Certified bond orders and spin densities of the anion of 1,4-dihydro-1,4-azaborine in the Pariser–Parr–Pople model

The neutral parent is C₄H₆BN, with the SMILES B1C=CNC=C1. Its six heavy atoms, numbered in that order, have one π orbital each, and the six bonds are 1–2–3–4–5–6 and 1–6. The Hamiltonian is H = −t Σ hᵢⱼ + Σ εᵢnᵢ + U Σ nᵢ↑nᵢ↓ + Σ Vᵢⱼ(nᵢ − zᵢ)(nⱼ − zⱼ), where hᵢⱼ = Σσ (c†ᵢσ cⱼσ + h.c.) hops along a bond. Here t = 2.4 eV and U = 11.26 eV. The site energy εᵢ is 9 eV on boron 1, −10 eV on nitrogen 4, and 0 elsewhere. The core charge zᵢ is 0 on atom 1, 2 on atom 4, and 1 elsewhere. The geometry is idealized as flat, with bonds of 1.4 Å and regular rings. The last sum has each pair of atoms once. At r Å apart, Vᵢⱼ is Ohno's form U/√(1 + (Ur/14.4)²) rounded to 0.01 eV, which at the shortest distances gives 7.59 eV at 1.40 Å, 5.25 eV at 2.425 Å and 4.68 eV at 2.80 Å.

Consider the lowest state of this finite lattice model with seven π electrons and total spin S = Sᶻ = 1/2, or the equal mixture if there are several. We bound its expectation values of 12 local operators X, such as h₂₃, Sᶻ₄, n₂↑n₂↓ and S₂·S₃. A bond's order is ⟨hᵢⱼ⟩/2.

Bounds are rounded outwards (lower ones down, upper ones up). Ratios and percentages come from the printed numbers.

The Hückel levels are −11.092, −2.453, −2.400, 2.346, 2.400 and 10.200 eV, so seven free electrons leave an open shell, with one in the orbital at 2.346 eV. Atom by atom, the frontier orbital is (0.24, 0.34, −0.58, 0.22, −0.58, 0.34) at 2.346 eV. A Lanczos vector of spin 1/2 over 300 determinants shows that the lowest doublet has ⟨H⟩ ≤ −11.5750 eV, against −11.0088 eV for the best determinant found, a correlation energy of 0.5662 eV. So that doublet's ⟨X⟩ lies between the least and greatest values over all moments that obey its ceiling on ⟨H⟩, make ⟨A†B⟩ a positive semidefinite matrix, and have ⟨A†Z⟩ = 0 for Z = Σnᵢ − 7 and the total Sᶻ − 1/2 and S⁺. They are also invariant under the symmetry (2↔6, 3↔5). A and B run over 1, cᵢσ, nᵢ, nᵢ↑nᵢ↓, cᵢ↑cᵢ↓ and the spins Sᵢ and the families below, together with adjoints, spin-rotated images and i ↔ j.

level | added | moments | ⟨H⟩ ≥ | room under the ceiling | room/correlation energy | seconds for all X
1 | nᵢ↓cᵢ↑ on the 6 atoms | 173 | −13.9229 | 2.3479 | 415% | 3.7
2 | c†c and cc on all 15 pairs (the D, Q and G conditions); Sᶻᵢcⱼ↑ + S⁻ᵢcⱼ↓ on the 6 bonds | 729 | −11.6412 | 0.0662 | 12% | 84
3 | nᵢcⱼ↑ on the 6 bonds; c†ⱼ↓cᵢ↑cᵢ↓ on the 6 bonds; Sᶻᵢcₖ↑ + S⁻ᵢcₖ↓ on the 6 pairs i, k two bonds apart | 1513 | −11.6271 | 0.0521 | 9.2% | 260
4 | stationarity conditions, ⟨[H, A†B]⟩ = 0, true of any eigenstate, for A and B of the form cᵢ↑ or nᵢ↓cᵢ↑ | 1547 | −11.6264 | 0.0514 | 9.1% | 250

Each end of each interval on ⟨X⟩ has its own verified certificate.

X | free electrons | level 1 | level 2 | level 3 | level 4 | symmetry-averaged trial state
h₁₂ | 0.717 | [0.33, 1.42] | [1.05, 1.27] | [1.066, 1.258] | [1.129, 1.207] | 1.177
h₂₃ | 1.444 | [0.28, 1.86] | [1.20, 1.45] | [1.216, 1.435] | [1.272, 1.363] | 1.338
h₃₄ | 0.260 | [0.07, 1.40] | [0.577, 0.734] | [0.586, 0.724] | [0.632, 0.697] | 0.651
h₂₃ − h₃₄ | 1.184 | [−1.02, 1.56] | [0.50, 0.84] | [0.527, 0.817] | [0.585, 0.716] | 0.687
Sᶻ₁ | 0.030 | [−0.24, 0.47] | [0.069, 0.222] | [0.079, 0.213] | [0.116, 0.175] | 0.148
Sᶻ₂ | 0.057 | [−0.22, 0.33] | [−0.072, −0.009] | [−0.069, −0.015] | [−0.054, −0.022] | −0.048
Sᶻ₃ | 0.165 | [−0.19, 0.34] | [0.104, 0.184] | [0.1101, 0.1801] | [0.1312, 0.1564] | 0.1467
Sᶻ₄ | 0.025 | [−0.22, 0.45] | [0.104, 0.209] | [0.108, 0.202] | [0.135, 0.168] | 0.154
n₂↑n₂↓ | 0.403 | [0.00, 0.54] | [0.100, 0.184] | [0.107, 0.181] | [0.123, 0.162] | 0.144
n₄↑n₄↓ | 0.950 | [0.06, 0.99] | [0.551, 0.750] | [0.566, 0.741] | [0.629, 0.677] | 0.661
S₂·S₃ | −0.181 | [−0.59, 0.59] | [−0.305, −0.198] | [−0.298, −0.202] | [−0.284, −0.213] | −0.248
S₃·S₄ | −0.0002 | [−0.54, 0.48] | [−0.035, 0.012] | [−0.0287, 0.0103] | [−0.0248, 0.0052] | −0.0043

Level 2 proves that bond 2–3 has a higher order than 3–4, that the interaction lowers ⟨n₂↑n₂↓⟩, that the interaction lowers ⟨S₂·S₃⟩ and that the spin density on atom 2 is negative. Subtracting level 4's intervals of h₂₃ and h₃₄ would give [0.575, 0.731], 1.19 times as wide as bounding the difference itself. Stationarity narrows the intervals by 23% for S₃·S₄ up to 73% for n₄↑n₄↓.

A worse trial state raises the ceiling. At level 3 the interval for h₃₄ then grows like this:

ceiling raised by | room | interval | width/√room
0 | 0.0521 | [0.586, 0.724] | 0.60
0.05 | 0.1021 | [0.555, 0.755] | 0.63
0.2 | 0.2521 | [0.489, 0.832] | 0.68
0.8 | 0.8521 | [0.303, 1.086] | 0.85

From the first row to the third, the width goes as the room to the power 0.58.